Barta bounds for the 2pπ level of PN²¹⁺ at R = 0.25

An electron in ℝ³ has H = −½Δ − 15/r_A − 7/r_B in atomic units, with A and B fixed 0.25 apart. With ξ = (r_A+r_B)/0.25 and η = (r_B−r_A)/0.25, 2pπ is ρe^(iφ)f(ξ)g(η), in cylindrical ρ and φ, where f has no node and g has no node. We enclose its energy E without any integral.

Bounds are rounded outwards (lower ones down, upper ones up). Gaps come from the printed bounds.

The atomic ψ = ρe^(iφ)exp(−(15/2)r_A) has Hψ/ψ = −225/8 − 7/r_B, which has no floor. With both cusps, ρe^(iφ)exp(−(15/2)r_A − (7/2)r_B) has Hψ/ψ = −137/4 − (105/4)cos θ, where AB subtends θ at the electron, so −121/2 ≤ E ≤ −8.

For E = −32p², 2r_Ar_B(H−E) acts on fg as the sum of
X = −(ξ²−1)∂² − 4ξ∂ + p²(ξ²−1) − 5.5ξ and Y = −(1−η²)∂² + 4η∂ + p²(1−η²) − 2η.
X's lowest eigenvalue α and Y's lowest β grow with p and cancel at 2pπ, so α + β ≥ 0 at some p proves E ≥ −32p². By Barta's inequality they lie within the ranges of Xf/f and Yg/g for positive trial functions.

From below, take p = 1.252, t = (ξ−1)/(ξ+1) in [0,1), and f = (ξ+1)^(0.197) e^(−1.252ξ)h(t). Then Xf/f has the term (2.504×2.197 − 5.5)ξ ≥ 0.001288, and the rest is −0.8873 − 0.2358t − [t(1−t)²h″ + (2 − 6.614t − 0.394t²)h′]/h. Put h = exp(∫v dt) with v = 0.034. That makes the rest
−0.9553 − 0.0121t + 0.0157t² − 0.0012t³,
whose turning and end values are −0.9553 at t = 0, −0.9577 at 0.40 and −0.9528 at 1. Adding the ξ term's 0.001288, α ≥ −0.957.
Put g = exp(∫v dη) with v = 0.53 + 0.272η. Then Yg/g = 1.5675 − 2η − 1.5675η² − (1−η²)(0.5529 + 0.2883η + 0.0740η²) + 4η(0.53 + 0.272η)
= 1.0146 − 0.1683η − 0.0006η² + 0.2883η³ + 0.0740η⁴,
whose turning and end values are 0.9680 at η = −1, 1.0673 at −0.48, 0.9675 at 0.41 and 1.2080 at 1. So β ≥ 0.967, α + β ≥ 0.01, and E ≥ −32(1.252)² ≥ −50.17. Here and below, coefficients are shown rounded, but each step and value uses the exact ones.

From above, take p = 1.241, and f = (ξ+1)^(0.215) e^(−1.241ξ)h(t). Then Xf/f has the term (2.482×2.215 − 5.5)ξ ≤ −0.00237, and the rest is −0.9636 − 0.2612t − [t(1−t)²h″ + (2 − 6.534t − 0.43t²)h′]/h. Put h = exp(∫v dt) with v = 0.038. That makes the rest
−1.0396 − 0.0144t + 0.0192t² − 0.0014t³,
whose turning and end values are −1.0396 at t = 0, −1.0424 at 0.39 and −1.0362 at 1. Adding the ξ term's −0.00237, α ≤ −1.038.
Put g = exp(∫v dη) with v = 0.559 + 0.199η. Then Yg/g = 1.5401 − 2η − 1.5401η² − (1−η²)(0.5115 + 0.2225η + 0.0396η²) + 4η(0.559 + 0.199η)
= 1.0286 + 0.0135η − 0.2722η² + 0.2225η³ + 0.0396η⁴,
whose turning and end values are 0.5600 at η = −1, 1.0288 at 0.03, 0.9903 at 0.68 and 1.0320 at 1. So β ≤ 1.032, α + β ≤ −0.006, and E ≤ −32(1.241)² ≤ −49.28.

At p = 1.252, α's floor −0.957 becomes −1.13 without the coefficient 0.034. At p = 1.252, β's floor 0.967 becomes −0.92 without the coefficient 0.53 and −0.12 without the coefficient 0.272. Without (ξ+1)^(0.197), Xf/f would fall like −0.492ξ and give no bound.

Tuning p and the polynomials in the two exponents, of the listed degrees in t and η, gives these bounds on E. It starts from a fit to the finite-difference results below. The slack is how far the floors lie under α and β at the true p.
degrees | lower | upper | gap/(−E) | slack under α, β | time
0, 0 | −91.4 | −39.1 | 105% | 0.2, 3 | 4 ms
0, 1 | −60.6 | −47.4 | 27% | 0.2, 1 | 30 ms
1, 2 | −50.07 | −49.38 | 1.4% | 0.0003, 0.05 | 70 ms
1, 3 | −49.702 | −49.662 | 0.080% | 0.0003, 0.0007 | 70 ms
2, 4 | −49.699 | −49.687 | 0.024% | 2×10⁻⁶, 0.0006 | 80 ms
3, 6 | −49.693444 | −49.693348 | 0.00019% | <10⁻⁶, 7×10⁻⁶ | 0.1 s

Finite differences, uncertified, give E ≈ −49.6934 and α = −β ≈ −1.003. At degree 2, the best Yg/g touches its floor at −1.00 (weight 0.13) and 0.41 (weight 0.87), the weights being the Lagrange multipliers of the search for the highest floor. As a distribution these have ⟨η⟩ = 0.23 and ⟨η²⟩ = 0.28, against the true 0.22 and 0.24.